Bounds without integrals for a well between two plateaus

(a) A particle on the line has H = −d²/dx² + V with V = 12 tanh⁴x − 2 tanh²x + tanh x (ħ²/2m = 1). E₀ is its lowest energy. Enclose E₀ between the extremes of local energies.
(b) As in (a), with V = 12 tanh⁴x − 2 tanh²x + 2 tanh x.

Bounds are rounded outwards (lower ones down, upper ones up). Gaps and percentages come from the rounded numbers as printed.

(a) Put t = tanh x ∈ (−1, 1), so that t′ = 1 − t² and V = 12t⁴ − 2t² + t, which tends to 9 on the left and 11 on the right.

The positive function φ = exp(−∫W dx) has the local energy U = Hφ/φ = V + W′ − W². Barta's inequality gives E₀ ≥ inf U. If φ has finite energy, its energy is an average of U, so E₀ ≤ sup U too.

With W = bt³ + at, U = −b²t⁶ + (−2ab − 3b + 12)t⁴ + (−a² − a + 3b − 2)t² + t + a, and inf U is largest near a = 1.18 and b = 1.66. For W = 3t³/2 + 5t/4,
  W′ = −9t⁴/2 + 13t²/4 + 5/4 and W² = 9t⁶/4 + 15t⁴/4 + 25t²/16
  U = −9t⁶/4 + 15t⁴/4 − 5t²/16 + t + 5/4
  U − 55/64 = −9t⁶/4 + 15t⁴/4 − 5t²/16 + t + 25/64 = (t + 1/2)²[(t − 1/2)²[(9/4)(t + 1)(1 − t) + 3/8] + 23/32] + (27/64)(t + 1/3)² ≥ 0
so E₀ ≥ 55/64 > 0.85.

The same form can make sup U small instead. For W = 5t³/3 + 5t/3,
  W′ = −5t⁴ + 10t²/3 + 5/3 and W² = 25t⁶/9 + 50t⁴/9 + 25t²/9
  U = −25t⁶/9 + 13t⁴/9 − 13t²/9 + t + 5/3
  47/25 − U = 25t⁶/9 − 13t⁴/9 + 13t²/9 − t + 16/75 = (75/64)(t − 32/75)² + (25/9)t²(t² − 3/10)² + 2t⁴/9 + 13t²/576 ≥ 0
so E₀ ≤ 47/25 = 1.88. Here W runs from −10/3 to 10/3, so φ decays at both ends.

So 0.85 ≤ E₀ ≤ 1.88, a gap of 59% of the zero-point energy (1.76). Numerically (uncertified) E₀ ≈ 1.344. On the same scale the lower bound misses it by 28%, and the upper by 30%.

(b) Put t = tanh x ∈ (−1, 1), so that t′ = 1 − t² and V = 12t⁴ − 2t² + 2t, which tends to 8 on the left and 12 on the right.

With W = bt³ + at, U = −b²t⁶ + (−2ab − 3b + 12)t⁴ + (−a² − a + 3b − 2)t² + 2t + a, and inf U is largest near a = 0.953 and b = 1.79. For W = 3t³/2 + t,
  W′ = −9t⁴/2 + 7t²/2 + 1 and W² = 9t⁶/4 + 3t⁴ + t²
  U = −9t⁶/4 + 9t⁴/2 + t²/2 + 2t + 1
  U − 11/32 = −9t⁶/4 + 9t⁴/2 + t²/2 + 2t + 21/32 = (t + 1/2)²[(t − 1/2)²[(9/4)(t + 1)(1 − t) + 9/8] + 43/32] + (63/64)(t + 1/3)² ≥ 0
so E₀ ≥ 11/32 > 0.34.

The same form can make sup U small instead. For W = 3t³/2 + 2t,
  W′ = −9t⁴/2 + 5t²/2 + 2 and W² = 9t⁶/4 + 6t⁴ + 4t²
  U = −9t⁶/4 + 3t⁴/2 − 7t²/2 + 2t + 2
  7/3 − U = 9t⁶/4 − 3t⁴/2 + 7t²/2 − 2t + 1/3 = 3(t − 1/3)² + (9/4)t²(t + 2/3)²(t − 2/3)² + t⁴/2 + t²/18 ≥ 0
so E₀ ≤ 7/3 < 2.34. Here W runs from −7/2 to 7/2, so φ decays at both ends.

With W = kt³ + bt + a, U = −k²t⁶ + (−2bk − 3k + 12)t⁴ − 2akt³ + (−b² − b + 3k − 2)t² + (2 − 2ab)t + b − a², and inf U is largest near a = 0.517, b = 1.52 and k = 1.29. For W = 7t³/6 + 19t/12 + 1/2,
  W′ = −7t⁴/2 + 23t²/12 + 19/12 and W² = 49t⁶/36 + 133t⁴/36 + 7t³/6 + 361t²/144 + 19t/12 + 1/4
  U = −49t⁶/36 + 173t⁴/36 − 7t³/6 − 373t²/144 + 5t/12 + 4/3
  U − 9/10 = (t + 1/2)²[(t − 2/3)²[(1 − t)(49t/36 + 49/27) + 851/432] + (61/1296 − 85t/1944)] + (5/192)(t + 1/5)² ≥ 0
so E₀ ≥ 9/10 = 0.9.

The same form can make sup U small instead. For W = 7t³/4 + 8t/5 + 11/20,
  W′ = −21t⁴/4 + 73t²/20 + 8/5 and W² = 49t⁶/16 + 28t⁴/5 + 77t³/40 + 64t²/25 + 44t/25 + 121/400
  U = −49t⁶/16 + 23t⁴/20 − 77t³/40 − 91t²/100 + 6t/25 + 519/400
  33/25 − U = (t − 1/10)²[(49/16)(t² + t/10 − 5/12)² + (439/300)(t + 2/3)² + (817t/72000 + 691/8640)] + (6323/640000 − 3733t/800000) ≥ 0
so E₀ ≤ 33/25 = 1.32. Here W runs from −14/5 to 39/10, so φ decays at both ends.

So 0.90 ≤ E₀ ≤ 1.32, a gap of 21% of the zero-point energy (2.00). Numerically (uncertified) E₀ ≈ 1.178. On the same scale the lower bounds 0.34 and 0.90 miss it by 42% and 14%, and the upper bounds 2.34 and 1.32 by 58% and 7.1%.